Weighted Anderson clusters for the spin-½ Heisenberg trimerized chain

Each cell n ∈ ℤ has spins aₙ, bₙ and cₙ of length ½ (ħ = 1), and

H = Σₙ [aₙ·bₙ + bₙ·cₙ + 2 cₙ·aₙ₊₁].

Bound the ground-state energy per cell, e, by sharing each coupling among its copies in a finite cluster, equally and then optimally.

Gaps and percentage ranges come from the printed, rounded bounds, and the ranges are rounded outwards (lower ends down, upper ends up).

If the translates of K add up to H, then e is at least K's lowest level. All bounds are verified and rounded outwards. On the consecutive sites b₁, c₁, a₂, b₂ (written b₁…b₂), equal shares give

K = a₂·b₂ + b₁·c₁ + 2 c₁·a₂.

For total spin 0, with b₁ + c₁ of length 0 or 1, the matrix is [[−3/2, √3/2], [√3/2, −1/2]]. The sectors of K begin at −2 for total spin 0 (2 multiplets), −1.618 for 1 (3) and 1 for 2 (1). So e ≥ −2.

On a₁…b₂, equal shares give

K = (1/2) (a₁·b₁ + a₂·b₂) + b₁·c₁ + 2 c₁·a₂.

The sectors of K begin at −2.004 for total spin ½ (5 multiplets), −1.479 for 3/2 (4) and 1 for 5/2 (1). So e ≥ −2.004.

The lowest multiplet has ⟨a₁·b₁⟩ = −0.67 and ⟨a₂·b₂⟩ = −0.17. To first order, moving part of a positive coupling to a copy with a higher mean raises the level. Optimizing and rounding gives

K = 0.25 a₁·b₁ + 0.75 a₂·b₂ + b₁·c₁ + 2 c₁·a₂.

The sectors of K begin at −1.928 for total spin ½, −1.540 for 3/2 and 1 for 5/2. So e ≥ −1.928.

Matrix-product states of bond dimension χ give e ≤ −1.807 (χ = 2), −1.848 (χ = 4), −1.853 (χ = 8) and −1.854 (χ = 16 to 48). For 13 of the 31 clusters tried, picked by their results, the table has the lower bound with equal shares, that level's total spin, and the bound with optimized shares. A gap is the distance to −1.854 as a fraction of |e| ≈ 1.854.

cluster | spins | states | equal shares | total spin | gap | optimized | gap | time
b₁…b₂ | 4 | 16 | −2 | 0 | 7.9% | −2 | 7.9% | 0.01 s
c₁…a₃ | 5 | 32 | −1.928 | ½ | 4.0% | −1.928 | 4.0% | 0.01 s
b₁…a₃ | 6 | 64 | −2.068 | 0 | 12% | −1.928 | 4.0% | 0.01 s
b₁…b₃ | 7 | 128 | −1.890 | ½ | 1.9% | −1.884 | 1.6% | 0.02 s
a₁…b₃ | 8 | 256 | −1.988 | 0 | 7.2% | −1.884 | 1.6% | 0.06 s
b₁…a₄ | 9 | 512 | −1.930 | ½ | 4.1% | −1.877 | 1.2% | 0.06 s
a₁…a₄ | 10 | 1024 | −2.004 | 0 | 8.1% | −1.877 | 1.2% | 0.1 s
b₁…b₄ | 10 | 1024 | −1.900 | 0 | 2.5% | −1.877 | 1.2% | 0.1 s
c₁…c₄ | 10 | 1024 | −2.004 | 0 | 8.1% | −1.877 | 1.2% | 0.2 s
a₁…b₄ | 11 | 2048 | −1.937 | ½ | 4.5% | −1.872 | 0.97% | 0.2 s
b₁…a₅ | 12 | 4096 | −1.924 | 0 | 3.8% | −1.872 | 0.97% | 0.5 s
b₁…b₅ | 13 | 8192 | −1.877 | ½ | 1.2% | −1.865 | 0.59% | 0.4 s
a₁…b₅ | 14 | 16384 | −1.932 | 0 | 4.2% | −1.865 | 0.59% | 2 s

So −1.865 ≤ e ≤ −1.854. The lower bound comes from the row b₁…b₅, whose shares are listed below. Optimized, a₁…b₄ already beats the −1.877 of 13 spins with equal shares. On a₁…b₄ optimizing gains 0.065. With the rest kept equal, reweighting aₙ·bₙ and bₙ·cₙ alone recovers 94% of the unrounded gain; cₙ·aₙ₊₁ alone, 10% (separate gains need not add up).

On b₁…b₅, the rounded shares below, listed from left to right, prove e ≥ −1.865. At the optimum, some state of the lowest level gives all copies of a term one mean. The means are uncertified.

term | copies' means at equal shares | new shares | common mean at the optimum | trial state
aₙ·bₙ | −0.40, −0.31, −0.30, −0.44 | 0.19, 0.39, 0.33, 0.09 | −0.344 | −0.335
bₙ·cₙ | −0.44, −0.30, −0.31, −0.40 | 0.09, 0.33, 0.39, 0.19 | −0.344 | −0.335
cₙ·aₙ₊₁ | −0.54, −0.61, −0.61, −0.54 | 0.28, 0.72, 0.72, 0.28 | −0.588 | −0.592

The classical energy is −1, so fluctuations deepen it by 85.4 to 86.5%. Linear spin-wave theory gives −1.7742, above [−1.865, −1.854].

With coupling J on cₙ·aₙ₊₁, the cluster a₁…b₂ has these rounded best shares. The upper bounds use χ ≤ 16.

J | equal-share bound | shares of aₙ·bₙ | e ≥ | e ≤
0.5 | −1.231 | 0.75, 0.25 | −1.186 | −1.134
1 | −1.402 | 0.5, 0.5 | −1.402 | −1.329
3 | −2.708 | 0.1, 0.9 | −2.550 | −2.488
4 | −3.437 | 0, 1 | −3.233 | −3.175